An off-centre donor in a parabolic dot

The confinement has ω_x = 0.25, ω_y = 0.25 and ω_z = 0.1. In effective atomic units and without spin, H = ½p² + 0.03125(x − 1)² + 0.03125y² + 0.005z² − 1/r. Enclose E, the lowest level with even parity under y → −y and odd parity under z → −z, in the 3D continuum.

Bounds, including intermediate ones, are rounded outwards (lower ones down, upper ones up). Gaps and percentages come from the printed numbers.

Expanded, H = H₀ − 1/r with H₀ = ½p² + 0.03125ρ² + 0.005z² − 0.0625x + 0.03125, where ρ² = x² + y². Its normal modes have Ω = 0.25 along x; Ω = 0.25 along y; Ω = 0.1 along z, with one quantum of 0.1 for the odd parity. So its spectrum in the sector starts at E₀ = 0.4.

Dropping the harmonic terms leaves the Coulomb level n = 2, so E ≥ −1/8. Giving 0.31p² to the attraction puts its level n = 2 at −0.125/0.62. Then H₀ − 0.31p² starts at 0.4·√0.38 ≥ 0.2465. Together, E ≥ 0.0448. From above, the trial function r e^(−λr) with nℓ, abs(m) = 2p, 0 has ⟨H⟩ = 0.5λ² − 0.5λ + 0.03125 + 0.11625/λ², and λ = 0.86 gives E ≤ 0.1283.

To prove E ≥ ε, show that H − ε has no negative eigenvalue. For a share t of the kinetic energy, write H − ε = [t(p² + λ²)/2 − 1/r] + W. The bracket is diagonal in the Sturmians, which are Coulomb functions with the common exponent λ and ⟨1/r⟩ = 1. Its entries are tλn − 1, with n = radial nodes + ℓ + 1, so only the first few are negative. If W ≥ 0, then W ≥ WP(PWP)⁻¹PW for any projector P (Aronszajn), and with P on a few Sturmians that leaves a finite matrix. For one function φ, with w = ⟨s, Wφ⟩ on each Sturmian s, the determinant changes sign, so that one negative eigenvalue is lifted, if ⟨φ, Wφ⟩ + Σw²/(tλn − 1) < 0. Sturmians left out of a table have w = 0.

Take t = 0.446, λ = 1 and ε = 0.0745. Then H₀ − 0.223p² starts at 0.4·√0.554 ≥ 0.29772. That is at least ε + tλ²/2 = 0.2975, so W ≥ 0. For the single Sturmian φ with nℓ, abs(m) = 2p, 0,
  Wφ = [1.108/r − 0.54325 + 0.03125ρ² + 0.005z² − 0.0625x]φ.
The table has each operator's element between s and φ at λ = 1. By scaling, w is their sum with the weights −0.54325, 0.03125, 0.005 and −0.0625, plus 1.108 for s = φ.
s (nℓ, abs(m)) | overlap | ρ² | z² | x | w | tλn − 1 | w²/(tλn − 1)
2p, 0 | 2 | 6 | 9 | 0 | 0.25400 | −0.108 | −0.59737
3p, 0 | −1 | −9 | −27/2 | 0 | 0.19450 | 0.338 | 0.11192
3d, 1 | 0 | 0 | 0 | −3 | 0.18750 | 0.338 | 0.10401
4p, 0 | 0 | 9√10/5 | 27√10/10 | 0 | 0.22057 | 0.784 | 0.062055
4d, 1 | 0 | 0 | 0 | √6/2 | −0.076547 | 0.784 | 0.0074738
4f, 0 | 0 | −12√10/5 | 12√10/5 | 0 | −0.19922 | 0.784 | 0.050623
5p, 0 | 0 | −3√5/5 | −9√5/10 | 0 | −0.051989 | 1.23 | 0.00220
5f, 0 | 0 | 6√5/5 | −6√5/5 | 0 | 0.070436 | 1.23 | 0.0040335
The last column and ⟨φ, Wφ⟩ = 0.25400 add up to −0.0011 < 0. That lifts the bracket's only negative entry, so E ≥ 0.0745.

A mixture φ = Σ c·s does better, at t = 0.44, λ = 1 and ε = 0.078. Then H₀ − 0.22p² starts at 0.4·√0.56 ≥ 0.29933. That covers ε + tλ²/2 = 0.298. With ⟨X⟩ for ⟨s, Xφ⟩ at λ = 1,
  w = ⟨s, Wφ⟩ = 0.56·n·c − 0.54675⟨1⟩ + 0.03125⟨ρ²⟩ + 0.005⟨z²⟩ − 0.0625⟨x⟩.
s (nℓ, abs(m)) | c | ⟨1⟩ | ⟨ρ²⟩ | ⟨z²⟩ | ⟨x⟩ | w | tλn − 1 | w²/(tλn − 1)
2p, 0 | 20 | 43.00 | 133.7 | 219.6 | 6.000 | 3.791 | −0.12 | −119.8
3p, 0 | −3 | −27.42 | −204.6 | −354.3 | −9.000 | 2.349 | 0.32 | 17.24
3d, 1 | −2 | −6.000 | −48.00 | −36.00 | −66.86 | 2.419 | 0.32 | 18.29
4p, 0 | −1 | 0.7434 | 115.2 | 232.8 | 5.692 | 1.762 | 0.76 | 4.085
4d, 1 | 0 | 2.449 | 58.79 | 44.09 | 28.92 | −1.089 | 0.76 | 1.560
4f, 2 | 0 | 0 | 0 | 0 | 9.798 | −0.6124 | 0.76 | 0.49
4f, 0 | 1 | 4.000 | −140.7 | 230.7 | −7.589 | −2.716 | 0.76 | 9.706
5p, 0 | 0 | 2.121 | 5.478 | −34.21 | −1.342 | −1.076 | 1.2 | 0.9648
5d, 1 | 0 | 0 | −31.42 | −23.57 | 5.754 | −1.459 | 1.2 | 1.774
5f, 2 | 0 | 0 | 0 | 0 | −3.464 | 0.2165 | 1.2 | 0.039
5f, 0 | 0 | −1.4142 | 16.676 | −112.14 | 2.6833 | 0.5659 | 1.2 | 0.27
5g, 1 | 0 | 0 | 32.07 | −32.07 | −8.452 | 1.370 | 1.2 | 1.564
6p, 0 | 0 | 0 | −29.44 | −28.12 | 0 | −1.061 | 1.64 | 0.6864
6d, 1 | 0 | 0 | 6.414 | 4.811 | −4.057 | 0.4781 | 1.64 | 0.14
6f, 0 | 0 | 0 | 40.92 | 4.076 | 0 | 1.299 | 1.64 | 1.029
6g, 1 | 0 | 0 | −10.14 | 10.14 | 2.673 | −0.4332 | 1.64 | 0.11
6h, 0 | 0 | 0 | −33.81 | 33.81 | 0 | −0.8875 | 1.64 | 0.48
7p, 0 | 0 | 0 | 8.113 | 9.635 | 0 | 0.3017 | 2.08 | 0.044
7f, 0 | 0 | 0 | −13.876 | 5.6598 | 0 | −0.4053 | 2.08 | 0.079
7h, 0 | 0 | 0 | 9.759 | −9.759 | 0 | 0.2562 | 2.08 | 0.032
Here Σ cw = 59.46 and the last column sums to −61.22. Their total is negative, so E ≥ 0.078.

Now P takes all Sturmians with n ≤ N. The upper bound is Rayleigh–Ritz's in the same shells, with its own λ, and both are checked in interval arithmetic.
N | functions | λ | t | lower | upper | gap/binding | seconds, given λ
2 | 1 | 1 | 0.446 | 0.0746 | 0.129 | 0.17 | 0.04
3 | 3 | 1.3 | 0.304 | 0.0761 | 0.099 | 0.072 | 0.04
4 | 7 | 1 | 0.44 | 0.07932 | 0.0857 | 0.020 | 0.03
6 | 22 | 1.2 | 0.34 | 0.08011 | 0.08068 | 0.0018 | 0.03
8 | 50 | 1.2 | 0.3399 | 0.080211 | 0.080250 | 1.2e-4 | 0.1
11 | 125 | 1.5 | 0.2388 | 0.0802225 | 0.08022434 | 5.8e-6 | 0.4
15 | 308 | 1.5 | 0.2388 | 0.080223939 | 0.080223951 | 3.8e-8 | 1
The binding energy obeys 0.319776049 ≤ E₀ − E ≤ 0.319776061, and relative gaps use its lower end. The earlier lower bounds fall short of the best upper one by 64% (free atom), 11% (shared kinetic energy), 1.8% (one-function projection) and 0.70% (mixture). For a host like InAs (mass 0.023, permittivity 15) the energy unit is 2.78 meV, so this level lies about 0.889 meV below E₀.

Perturbation theory from −1/8 adds 0.49625 at first order, and −2.537 (ℓ = 1), −39/128 (ℓ = 2) and −0.6880 (ℓ = 3) at second order. Its total, −3.16, is below the best lower bound by 1010% of the binding energy.

Keeping only the lowest angular momenta, at N = 8 and the same λ, with t searched afresh:
max ℓ | its weight in ψ at N = 15 (uncertified) | lower | upper
1 | 0.9223 | 0.0756 | 0.113
2 | 0.0540 | 0.0790 | 0.092
3 | 0.0204 | 0.08011 | 0.0826
4 | 0.0026 | 0.080180 | 0.08077
5 | 5.2e-4 | 0.080209 | 0.08038

The best Ritz function's moments (uncertified), with the first trial's in brackets, are ⟨1/r⟩ ≈ 0.381 (0.430), ⟨x²⟩ ≈ 1.99 (2.03), ⟨y²⟩ ≈ 1.57 (2.03), ⟨z²⟩ ≈ 7.52 (6.08) and ⟨x⟩ ≈ 0.618 (0).

Other levels, bounded the same way:
sector | level | lower | upper | level − E ≥ | ≤
even in y, even in z | 1 | −0.41630 | −0.41629 | −0.49653 | −0.49651
odd in y, even in z | 1 | 0.17667 | 0.17671 | 0.09644 | 0.09649
odd in y, odd in z | 1 | 0.39516 | 0.39517 | 0.31493 | 0.31495

The sector's lowest level of H + gx is concave in g, and its slope is the mean ⟨x⟩. So the chords between lower bounds at ±g and E ≤ 0.080223951 enclose that mean.
g | lower at g | lower at −g | mean ≥ | ≤
0.02 | 0.090513791 | 0.065724292 | 0.51 | 0.73
0.002 | 0.081438410 | 0.078967435 | 0.607 | 0.629
0.0002 | 0.080347274 | 0.080100183 | 0.6166 | 0.6189